Weighted clusters for the spin-1/2 XXZ model on the kagome lattice with fully connected hexagons, J = (−1, −1, −1), Δ = −4

Spins 1/2 sit on the infinite kagome lattice with fully connected hexagons. Its 2D cell has three sites (A1 to A3), and A2(0,−1) is A2 shifted by (0,−1) cells. Each cell's 15 bonds form three symmetry classes:
class 1, J₁ = −1: A1–A2, A1–A2(0,−1), A1–A3, A1–A3(1,−1), A2–A3, A2–A3(1,0) (making a connected net)
class 2, J₂ = −1: A1–A2(−1,0), A1–A2(1,−1), A1–A3(1,0), A1–A3(0,−1), A2–A3(0,1), A2–A3(1,−1) (second neighbours, making separate nets)
class 3, J₃ = −1: A1–A1(1,0), A2–A2(1,−1), A3–A3(0,1) (diameters of the hexagons, making chains)
H = Σ J (SˣᵢSˣⱼ + SʸᵢSʸⱼ + Δ SᶻᵢSᶻⱼ) counts each bond once, with Δ = −4 and ħ = 1. Bound the ground-state energy per site, e.

Bounds are rounded outwards (lower ones down, upper ones up), and a tiny safety margin can shift even round values. Gaps and percentages come from the printed numbers.

Let t₁, t₂, t₃ be the means of ⟨SˣSˣ + SʸSʸ⟩ over each class and z₁, z₂, z₃ those of ⟨SᶻSᶻ⟩ over each class. Then e = −2t₁ − 2t₂ − t₃ + 8z₁ + 8z₂ + 4z₃. One bond splits by its total Sᶻ, with levels −1.5, −0.5, 1. Term by term, e ≥ −5 × 1.5 = −7.5000.

Any state bounds e from above. These repeat a unit along the given cell vectors, perhaps with commuting or disjoint gates on top, so that interval arithmetic can evaluate them on the infinite lattice.
optimized unit | repeated by | e ≤
three unentangled spins | (1,0) (0,1) | −1.25 + 10⁻⁶
three spins with 15 commuting gates exp(−iθSᶻSᶻ), one a bond, in local axes | (1,0) (0,1) | −1.7610
one 15-site cluster | (2,−3) (1,1) | −1.6166
one 15-site cluster joined by three 4-site and one 3-site gate | (2,−3) (1,1) | −1.7297

For Anderson's cluster bound, spread one cell's total couplings, −6 for t₁, −6 for t₂, −3 for t₃, 24 for z₁, 24 for z₂ and 12 for z₃, over the matching terms in a cluster, to make an operator W. Averaged over its symmetry copies, ⟨W⟩ = 3e in the ground state, so e ≥ λ/3 for its lowest eigenvalue λ. The weights can be tuned, and other terms added with weights that cancel over equivalent places, since neither changes that average. These are six of 50 clusters tried with tuned weights, each the best trade-off of bound and simplicity in its size range, except V, picked as a weaker contrast:
I, a 5-site simplex: A1, A3, A1(−1,0), A2(−1,0), A3(0,−1)
II, a 6-site simplex with one of its 24 neighbours: A1, A3, A1(−1,0), A2(−1,0), A2(0,−1), A3(0,−1), A2(−1,−1)
III, a tetrahedron with five of its 19 neighbours: A1, A3, A1(−1,0), A2(−1,0), A1(−1,1), A2(0,−1), A3(0,−1), A2(−1,1), A3(−1,1)
IV, a tetrahedron with seven of its 19 neighbours: A1, A3, A1(−1,0), A2(−1,0), A1(−1,1), A2(0,−1), A3(0,−1), A2(−1,1), A3(−1,1), A3(0,1), A2(−2,1)
V, a 6-site simplex with six of its 24 neighbours: A1, A3, A1(−1,0), A2(−1,0), A2(0,−1), A3(0,−1), A2, A1(0,−1), A3(−1,0), A1(−1,1), A2(−1,−1), A3(1,−1)
VI, a tetrahedron with nine of its 19 neighbours: A1, A3, A1(−1,0), A2(−1,0), A1(−1,1), A2(0,−1), A3(0,−1), A2, A3(−1,0), A2(−1,1), A3(−1,1), A3(0,1), A2(−2,1)

The table has certified lower bounds on e, with the number of free weights in brackets. The gap is from a row's best bound to the best trial state's energy, relative to that energy's magnitude, 1.7610.
cluster | sites | bonds by class | equal weights | tuned weights | added pair terms | added four-site terms | gap | seconds
I | 5 | 4+4+2 | −2.5001 | −2.5001 (6) | none free | −2.5001 (12) | 42% | 0.1
II | 7 | 8+6+3 | −2.4660 | −2.2118 (14) | none free | −2.2108 (76) | 26% | 0.4
III | 9 | 11+8+3 | −2.5033 | −2.1002 (20) | −2.0969 (24) | not run | 19% | 1
IV | 11 | 13+10+5 | −2.3652 | −2.0170 (26) | −1.9890 (42) | not run | 13% | 7
V | 12 | 18+12+3 | −2.7964 | −2.0863 (4) | none free | −2.0798 (15) | 18% | 4
VI | 13 | 17+14+7 | −2.2226 | −1.9521 (36) | −1.9360 (66) | not run | 9.9% | 49
On VI, tuned weights close 59% of the gap from −2.2226 and added pair terms 3.5%. The 11 sites of IV beat the 12 of V by 0.0908.

Number the sites of I from 1 to 5. Equal weights put −1.5 for t₁ on 1–2, 2–4, 3–4, 3–5; −1.5 for t₂ on 1–4, 1–5, 2–3, 4–5; −1.5 for t₃ on 1–3, 2–5; 6 for z₁ on 1–2, 2–4, 3–4, 3–5; 6 for z₂ on 1–4, 1–5, 2–3, 4–5; 6 for z₃ on 1–3, 2–5. For total Sᶻ = 1/2, 3/2, 5/2, W's lowest levels are −7.5000, 0.0000, 15.0000. Interval Cholesky factorization proves W ≥ −7.5001, so e ≥ −2.5001.

The best lower bound is the table's entry for VI with added pair terms, whose certificate isn't printed. So −1.9360 ≤ e ≤ −1.7610, which is 0.5110 to 0.6860 below the unentangled state's −1.25.
uncertified mean | optimum of cluster VI | best trial state | difference × coefficient in e
t₁ | 0.2438 | 0.2452 | −0.0028
t₂ | 0.2666 | 0.2429 | 0.0474
t₃ | 0.2444 | 0.2429 | 0.0015
z₁ | −0.0289 | −0.0247 | 0.0336
z₂ | −0.0407 | −0.0287 | 0.0960
z₃ | −0.0284 | −0.0287 | −0.0012
The last column adds up to 0.1745, which differs from cluster VI's gap of 0.1750 owing to rounding.

Retuning cluster IV, without added terms, at other values of Δ gives these bounds, beside some of its uncertified means:
Δ | e ≥ | z₁ | z₂ | z₃
−7 | −2.5767 | −0.04 | −0.04 | −0.03
−6 | −2.3853 | −0.04 | −0.04 | −0.03
−5 | −2.1984 | −0.04 | −0.04 | −0.03
−3 | −1.8420 | −0.04 | −0.04 | −0.03
−2 | −1.6750 | −0.03 | −0.03 | −0.03
0 | −1.3749 | −0.03 | −0.03 | −0.02
Used as a trial state at another Δ, the original ground state has energy e + (−2z₁ − 2z₂ − z₃)(Δ + 4), which can't be below that row's bound. Since e ≤ −1.7610, Δ = 0 gives 2z₁ + 2z₂ + z₃ ≤ (−1.3749 + 1.7610)/(−4) ≤ −0.096 and Δ = −7 gives 2z₁ + 2z₂ + z₃ ≥ (−2.5767 + 1.7610)/3 ≥ −0.272.